Temple's bound for LiH₂⁴⁺ as a bent triatomic

Nuclei 1–3, of charges 1, 3, 1, are fixed in the xy plane with R₁₂ = 2.5, R₂₃ = 2.5 and an angle of 90° at 2, which the x axis bisects. An electron in ℝ³, at distances r₁, r₂, r₃ from them, has H = −½Δ − 1/r₁ − 3/r₂ − 1/r₃ in atomic units. We enclose its ground energy E from a trial function's mean ⟨H⟩ and variance σ².

Bounds are rounded outwards (lower ones down, upper ones up), and gaps come from the printed numbers. Each basis's ⟨H⟩ and Eckart's numerator are rounded up, and ρ and Eckart's denominator down.

The point group C₂v makes the sites within {1,3} equivalent. The distances, which the sums use unrounded, are
site | to 1 | to 2 | to 3 | others' charge/distance, summed | ⟨H⟩ in its 1s orbital
1 | 0 | 2.5 | 3.54 | 1.48 | −1.95
2 | 2.5 | 0 | 2.5 | 0.800 | −5.30

The ground state has no node, so the group leaves it unchanged, and all trial functions below are invariant too. If ρ is at most the next level of that symmetry, then ⟨(H−E)(H−ρ)⟩ ≥ 0, so E ≥ ⟨H⟩ − σ²/(ρ − ⟨H⟩) once ⟨H⟩ < ρ. Birman–Schwinger with N Sturmian shells on each of the 3 sites and a bounded tail certifies these floors under the first three such levels:
N | lowest | second | third | time
2 | −6.73 | −2.79 | −2.36 | 10 ms
4 | −5.80 | −2.32 | −1.89 | 10 ms
6 | −5.51 | −2.26 | −1.80 | 20 ms
8 | −5.41 | −2.24 | −1.78 | 50 ms
12 | −5.35 | −2.23 | −1.76 | 0.3 s
17 | −5.320 | −2.223 | −1.748 | 3.8 s
So take ρ = −2.23.

As a first trial function u, add up
2e^(−0.8r₂²) + 10e^(−4r₂²) + 8e^(−25r₂²).
With T = −½Δ and V = T − H, normalized u has ⟨T⟩ = 4.67, ⟨V⟩ = 9.92, ‖Tu‖² = 77.6, 2⟨Tu,Vu⟩ = 202.2 and ⟨V²⟩ = 172.6. So ⟨H⟩ is in [−5.25, −5.24] and σ² = ‖Hu‖² − ⟨H⟩² ≈ 77.6 − 202.2 + 172.6 − 27.5, from unrounded integrals, is at most 20.6, which gives E ≥ −5.25 − 20.6/3.01 ≥ −12.1.

Now give each site Gaussians with exponents 0.2×2.5ʲ, j = 0–31 for s, 1–10 for p, 1–6 for d and 2–4 for f, and keep their combinations of that symmetry; the interval integrals take 1.7 s. Temple uses the Ritz vector, and Lehmann's bound is Temple's maximized over the basis, which grows in j or in angular momentum, whichever gives the smaller σ². The split is the percentage of σ² within 0.04 of a site, from 0.04 to 0.4, and beyond 0.4 (uncertified).
basis | size | ⟨H⟩ | σ² ≤ | split | Temple | Lehmann | its gap/(−E)
s, j≤3 | 8 | −4.864 | 20.0 | 38/54/8 | −12.46 | −7.11 | 42%
s, j≤6 | 14 | −5.286 | 15.2 | 87/13/<1 | −10.26 | −6.80 | 29%
s, j≤10 | 22 | −5.300 | 3.07 | 99/1/<1 | −6.30 | −5.94 | 12%
s, j≤15 | 32 | −5.3001 | 0.326 | 98/<1/2 | −5.407 | −5.400 | 1.9%
s, j≤20 | 42 | −5.3001 | 0.0390 | 84/2/14 | −5.313 | −5.313 | 0.24%
s, j≤25 | 52 | −5.30010 | 0.00966 | 35/7/58 | −5.3033 | −5.3031 | 0.057%
sp, j≤25 | 82 | −5.30145 | 0.00387 | 85/1/14 | −5.3028 | −5.3027 | 0.024%
sp, j≤31 | 94 | −5.301452 | 0.000793 | 27/6/67 | −5.30172 | −5.30169 | 0.0045%
spd, j≤31 | 124 | −5.301495 | 0.000498 | 44/7/49 | −5.30166 | −5.30165 | 0.0029%
spdf, j≤31 | 142 | −5.301500 | 0.000443 | 49/8/43 | −5.30165 | −5.30164 | 0.0026%
In the last row Temple's bound is 0.000443/3.07 ≈ 0.00014 under ⟨H⟩, and beats the Sturmian floor −5.320.

Raising the top exponent from 1907 to 186265 divides σ² by 9.4 and lifts Temple's bound by 0.89, while the unrounded ⟨H⟩ moves by 6×10⁻⁵. A missing cusp costs variance in proportion to (charge × ψ)² at the site. The best ψ has |ψ| = 0.0040 at {1,3} and |ψ| = 2.9 at {2}, which, counting every site, predicts shares of <1% and 100%; within 0.04 of the sites, the row s, j≤10 has <1% and 100%. In the row s, j≤3, Lehmann's vector cuts Temple's error, measured from −5.301500, 4.0-fold although only 27% of it is the wanted state; 44% is the last row's second Ritz state, at −2.22.

Leaving out some of the 142 functions moves the two unrounded bounds as follows:
left out | ⟨H⟩ rises by | Lehmann falls by
j>10 | 6.1×10⁻⁵ | 0.23
exponents up to 0.5 | 0.0038 | 0.0015
p | 0.0011 | 0.00035
d | 4.1×10⁻⁵ | 4.0×10⁻⁵
f | 4.9×10⁻⁶ | 1.1×10⁻⁵
those on {1,3} | 1.9×10⁻⁵ | 2.2×10⁻⁵
those on {2} | 2.7 | 1.6

With ρ = −2.79 from N = 2, Temple's last gap would be 0.00018 in place of 0.00014. Lehmann's method with two levels under ρ = −1.75 gives E ≥ −5.30162. Its floor for the second level of this symmetry is no better than the Sturmian one, which, with the second Ritz value, puts that level in [−2.2230, −2.2177], which is [3.0785, 3.0840] above E. By Eckart's inequality, at most (⟨H⟩ − E)/(ρ − E) ≤ 0.00012/3.07 ≤ 4.0×10⁻⁵ of the last Ritz vector's squared norm lies outside the true state. Altogether −5.30162 ≤ E ≤ −5.3015.